Moment bounds for ions of spin 1/2 and 3/2 joined by a ligand at 90°

The cluster has six orbitals and eight electrons, with model parameters in eV:
- ion A: orbital d₁ at ε = −2; U = 6
- ligand L: orbitals x and y at ε = −6; U = 3, J = 0.6
- ion B: orbitals d₁, d₂ and d₃ at ε = −10; U = 6, J = 1
Each atom has Σ εᵢnᵢ + U Σ nᵢ↑nᵢ↓, plus Kanamori's (U − 5J/2)nᵢnⱼ − 2J Sᵢ·Sⱼ + J(c†ᵢ↑c†ᵢ↓cⱼ↓cⱼ↑ + h.c.) for each pair of its orbitals. The hopping −t Σσ (c†ᵢσ cⱼσ + h.c.) has t = 0.85 for A(d₁)–L(x), A(d₁)–L(y) and B(d₁)–L(y); t = −0.85 for B(d₁)–L(x); t = −0.1 for A(d₁)–B(d₁).

E(S) is this finite model's lowest energy with total spin S, measured from −35 eV, the rounded minimum without hopping. Do high-degree operators on single atoms or bilinears between atoms give the better lower bound?

Bounds are rounded outwards (lower ones down, upper ones up). Gaps and percentages come from the printed numbers, and those marked ≤ are rounded up.

Writing n(s) for n electrons with spin s, the interacting atoms have these lowest energies at and near their fillings:
- A: 0(0) at 0; 1(1/2) at −2; 2(0) at 2
- L: 2(0) at −9.6; 2(1) at −10.8; 3(1/2) at −12; 4(0) at −12
- B: 2(0) at −15; 2(1) at −17; 3(1/2) at −18; 3(3/2) at −21; 4(0) at −15; 4(1) at −17

Without hopping, a lowest state has 1(1/2) on A, 4(0) on L and 3(3/2) on B, at −2 − 12 − 21. With it, numerical eigenvectors give E(0) ≤ 1.7361, E(1) ≤ −0.66283 and E(2) ≤ −0.66183. For certified lower bounds we minimize ⟨H⟩ over symmetric moments that make ⟨X†Y⟩ positive semidefinite for X and Y in one list for the whole cluster, in a state annihilated by Σnᵢ − 8, by the total Sᶻ − S and S⁺, and by operators that lead to an impossible sector. The list always has 1, c, c† and the bilinears within each atom.

One route adds the bilinears between atoms, which gives the D, Q and G conditions. The other makes each interacting atom's density matrix positive, and adds the spin-½ parts of its cubic operators c†cc and quintic ones c†c†ccc, with adjoints, in which just one orbital, a hopping one, appears an odd number of times. For example, with L's orbitals numbered in order, the commutator of c₁↑ with that atom's energy is −6c₁↑ + 3n₁↓c₁↑ + 1.2n₂↑c₁↑ + 1.8n₂↓c₁↑ − 0.6S⁻₂c₁↓ + 0.6c†₁↓c₂↓c₂↑. Spin dressing adds Sᶻc↑ + S⁻c↓, with an ion's spin and another atom's hopping electron.

constraints | moments for each S | seconds | E(1) ≥ | E(2) ≥ | gap/|E(1)|
atomic density matrices | 165, 165 | 0.5 | −0.826 | −0.6672 | 25%
those + cubic | 315, 315 | 1.4 | −0.6922 | −0.66184 | 4.4%
those + cubic + quintic | 827, 827 | 9.2 | −0.6902 | −0.66184 | 4.1%
DQG | 278, 278 | 0.5 | −0.66284 | −0.66184 | ≤0.01%
DQG + atomic density matrices | 323, 323 | 1.9 | −0.66284 | −0.66184 | ≤0.01%
both routes | 923, 923 | 15 | −0.66284 | −0.66184 | ≤0.01%
both + spin dressing | 1227, 1227 | 32 | −0.66284 | −0.66184 | ≤0.01%

For the triplet, which hopping takes down to −0.663 eV, DQG ends within 0.01 meV, while the atomic route leaves 27.37 meV. The trial states put the quintet 1 meV above the triplet, and the table proves at least 0.99 meV. These are some uncertified optimal moments for S = 1, each rounded on its own, where a hop is Σσ (c†c + h.c.).

mean of | first row | with cubic | DQG | last row | trial state, symmetrized
electrons in A(d₁) | 1.000 | 1.035 | 1.068 | 1.068 | 1.068
electrons in L(x) | 1.959 | 1.925 | 1.935 | 1.935 | 1.935
electrons in L(y) | 1.865 | 1.919 | 1.928 | 1.928 | 1.928
electrons in B(d₁) | 1.000 | 1.061 | 1.069 | 1.069 | 1.069
electrons in B(d₂) | 1.088 | 1.030 | 1.000 | 1.000 | 1.000
spin squared on A | 0.750 | 0.723 | 0.698 | 0.698 | 0.698
spin squared on B | 3.436 | 3.535 | 3.629 | 3.629 | 3.629
hop A(d₁)–L(x) | 0.199 | 0.378 | 0.339 | 0.339 | 0.339
hop A(d₁)–L(y) | 0.651 | 0.417 | 0.375 | 0.375 | 0.375
hop A(d₁)–B(d₁) | −1.091 | −0.115 | −0.081 | −0.081 | −0.081
hop L(x)–B(d₁) | −0.188 | −0.355 | −0.339 | −0.339 | −0.339
spin product of A and B | −1.070 | −1.106 | −1.137 | −1.137 | −1.137

Scaling every hopping changes the comparison as follows, leaving out S = 2 (within 1 meV throughout).

S | factor | E(S) ≤ | with cubic | gap | DQG | gap
1 | 0.25 | −0.045099 | −0.04542 | 0.71% | −0.045101 | ≤0.01%
1 | 0.5 | −0.17700 | −0.1797 | 1.5% | −0.17701 | ≤0.01%
1 | 2 | −2.21771 | −2.481 | 12% | −2.21777 | ≤0.01%
1 | 4 | −7.0077 | −7.550 | 7.7% | −7.0168 | 0.13%